Bounds from closed walks for the Hubbard model on the square lattice at n = 1

Spin-½ electrons move on an infinite two-dimensional lattice. The bond vectors, in the lattice basis, are (1,0), (0,1). Each site has four bonds.

  H = −Σ_bonds t T_ij + Σ_sites U d_i,

with T_ij = Σ_σ (c†_iσ c_jσ + h.c.), n_i = n_i↑ + n_i↓ and d_i = n_i↑ n_i↓. Here t = 1 and U = 2. There is n = 1 electron per site, and e is the ground-state energy per site. What do closed walks prove about e and ⟨d⟩?

Bounds are rounded outwards (lower ones down, upper ones up). Gaps come from the printed bounds.

The Langer–Mattis bound. The lattice is bipartite, so averaging over particle–hole conjugation makes every ⟨n_iσ⟩ = ½. Then b_iσ = (2n_i,−σ − 1)c_iσ has {b, b†} = 1 and ⟨{c, b†}⟩ = 0, so c and b obey Pauli's principle as two orbitals would. Since d = (c†b + b†c)/4 + n_σ/2, H is quadratic in them apart from U/4 per site, and a level ε of the hopping matrix gives the block [[ε, 0.25], [0.25, 0]] for each spin. Filling the negative levels gives
  e ≥ 0.5 − avg √(ε² + 0.25),
where avg is the mean over that matrix's spectrum. The Fermi sea in a staggered magnetic field ±Δ has ⟨d_i⟩ = ¼ − m_i², m_i being its staggered shift of ⟨n_i↑⟩. With |U|m² ≥ 2Δm − Δ²/|U|,
  e ≤ 0.5 + Δ²/2 − avg √(ε² + Δ²).

The band is ε = −2 cos k₁ − 2 cos k₂. Let w count the walks of j steps to each site. Then Σw², averaged over the start, is M_2j = avg ε^2j.
  From the origin, by j:
    1: 1 on (−1,0), (0,−1), (0,1), (1,0). Σw² = 4.
    2: 4 on (0,0); 2 on (−1,−1), (−1,1), (1,−1), (1,1); 1 on (−2,0), (0,−2), (0,2), (2,0). Σw² = 36.
    3: 9 on (−1,0), (0,−1), (0,1), (1,0); 3 on (−2,−1), (−2,1), (−1,−2), (−1,2), (1,−2), (1,2), (2,−1), (2,1); 1 on (−3,0), (0,−3), (0,3), (3,0). Σw² = 400.
    4: 36 on (0,0); 24 on 4 sites; 16 on 4 sites; 6 on 4 sites; 4 on 8 sites; 1 on 4 sites. Σw² = 4900.
    5: 100 on 4 sites; 50 on 8 sites; 25 on 4 sites; 10 on 8 sites; 5 on 8 sites; 1 on 4 sites. Σw² = 63504.
    6: 400 on (0,0); 300 on 4 sites; 225 on 4 sites; 120 on 4 sites; 90 on 8 sites; 36 on 4 sites; 20 on 4 sites; 15 on 8 sites; 6 on 8 sites; 1 on 4 sites. Σw² = 853776.
So M_2 = 4, M_4 = 36, M_6 = 400, M_8 = 4900, M_10 = 63504 and M_12 = 853776.

In x = ε², the square root has negative even derivatives and positive odd ones. So Gauss's quadrature overestimates its mean, and Radau's, with an extra node at x = 0, underestimates it.
  One Gauss node, at M_2: e ≥ 0.5 − √(4 + 0.25) ≥ −1.5616.
  One Radau node, at M_4/M_2 = 9 with weight M_2²/M_4 = 4/9, and Δ = 0.6: 0.5 + 0.18 − (5/9) × 0.6 − (4/9)√(9 + 0.36) gives e ≤ −1.0130.
More nodes are zeros of the orthogonal polynomials P_(j+1) = εP_j − a_j P_(j−1), with a_j = 4, 5, 3.8, 409/95, 30095/7771, ≈4.1692. Numbers marked ≈ are rounded from exact fractions, which the later steps use. An equation with ≈ has rounded coefficients, and the nodes solve the exact one. Each sum is of weight × square root, and its bound is certified from unrounded values.
  Gauss, to M_6: 5x² − 64x + 76 = 0 at 1.32457 and 11.47543; 0.73643 × 1.25482 + 0.26357 × 3.42424 ≈ 1.82661, so e ≥ −1.3267.
  Radau, to M_8, Δ = 0.53: 19x² − 325x + 1025 = 0 at 4.17084 and 12.93443; 0.39903 × 0.53000 + 0.43056 × 2.10991 + 0.17041 × 3.63529 ≈ 1.73942, so e ≤ −1.0989.
  Gauss, to M_10: 409x³ − 8580x² + 42339x − 24076 = 0 at 0.65216, 6.55429 and 13.77155; 0.58063 × 0.94982 + 0.29846 × 2.60850 + 0.12091 × 3.74454 ≈ 1.78278, so e ≥ −1.2828.
  Radau, to M_12, Δ = 0.47: x³ − 25.147x² + 174.83x − 283.78 ≈ 0 at 2.33397, 8.48728 and 14.32596; 0.31625 × 0.47000 + 0.37786 × 1.59840 + 0.21649 × 2.95096 + 0.08940 × 3.81403 ≈ 1.73244, so e ≤ −1.1219.
Walks of 16 steps give −1.2693 ≤ e ≤ −1.1306, and of 24 steps give −1.2620 ≤ e ≤ −1.1365, and of 32 steps give −1.2606 ≤ e ≤ −1.1380, in <0.1 s. By Radau's rule the lower formula is at most −1.2598.

Anderson's bound instead spreads one cell of H − μN over equivalent terms of an operator h on the sites 01 02 10 11 12 21, numbered from 1, and takes its lowest level over all particle numbers. Sites are named by position, so 10 is the site at (1,0). The best weights, at μ = 1, round to
  h = −(T_14 + T_45)/2 − (T_34 + T_46)/2 + 2 d_4 − n_4.
With 0, 1, 2, … electrons the lowest levels are about 0.00, −1.62, −2.562, −2.562, −2.562, −2.562, −2.562, −2.562, −2.562, −2.562, −2.562, −1.62, 0.00. The proved minimum gives e ≥ −2.5616 + 1 = −1.5616.
Below, U varies, and the best bounds' gap is relative to |upper bound|.
U | Langer–Mattis | cluster | upper bound | gap
0.5 | −1.5174 | −1.8790 | −1.4832 | 2.3%
1 | −1.4198 | −1.7656 | −1.3640 | 4.1%
2 | −1.2606 | −1.5616 | −1.1380 | 11%
4 | −1.0256 | −1.2324 | −0.7970 | 29%
8 | −0.7314 | −0.7895 | −0.4657 | 57%
The cluster is better in no row. At large U the two formulas tend to −8/|U| and −4/|U|.

Thus, at U = 2, −1.2606 ≤ e ≤ −1.1380. The lower bound comes from walks of 32 steps, by a separate certificate that is not shown. Since e is concave in U with slope ⟨d⟩, the chord to U = 8 gives ⟨d⟩ ≥ (−0.7314 + 1.1380)/6 ≥ 0.067, and that to U = 0 gives ⟨d⟩ ≤ (−1.1380 + 1.6324)/2 ≤ 0.248. The bound −1.6324 at U = 0 is from the same Gauss rule. Uncertified, the lower formula's slope is 0.141, and a mean-field state with about the energy of the upper bound has 0.215.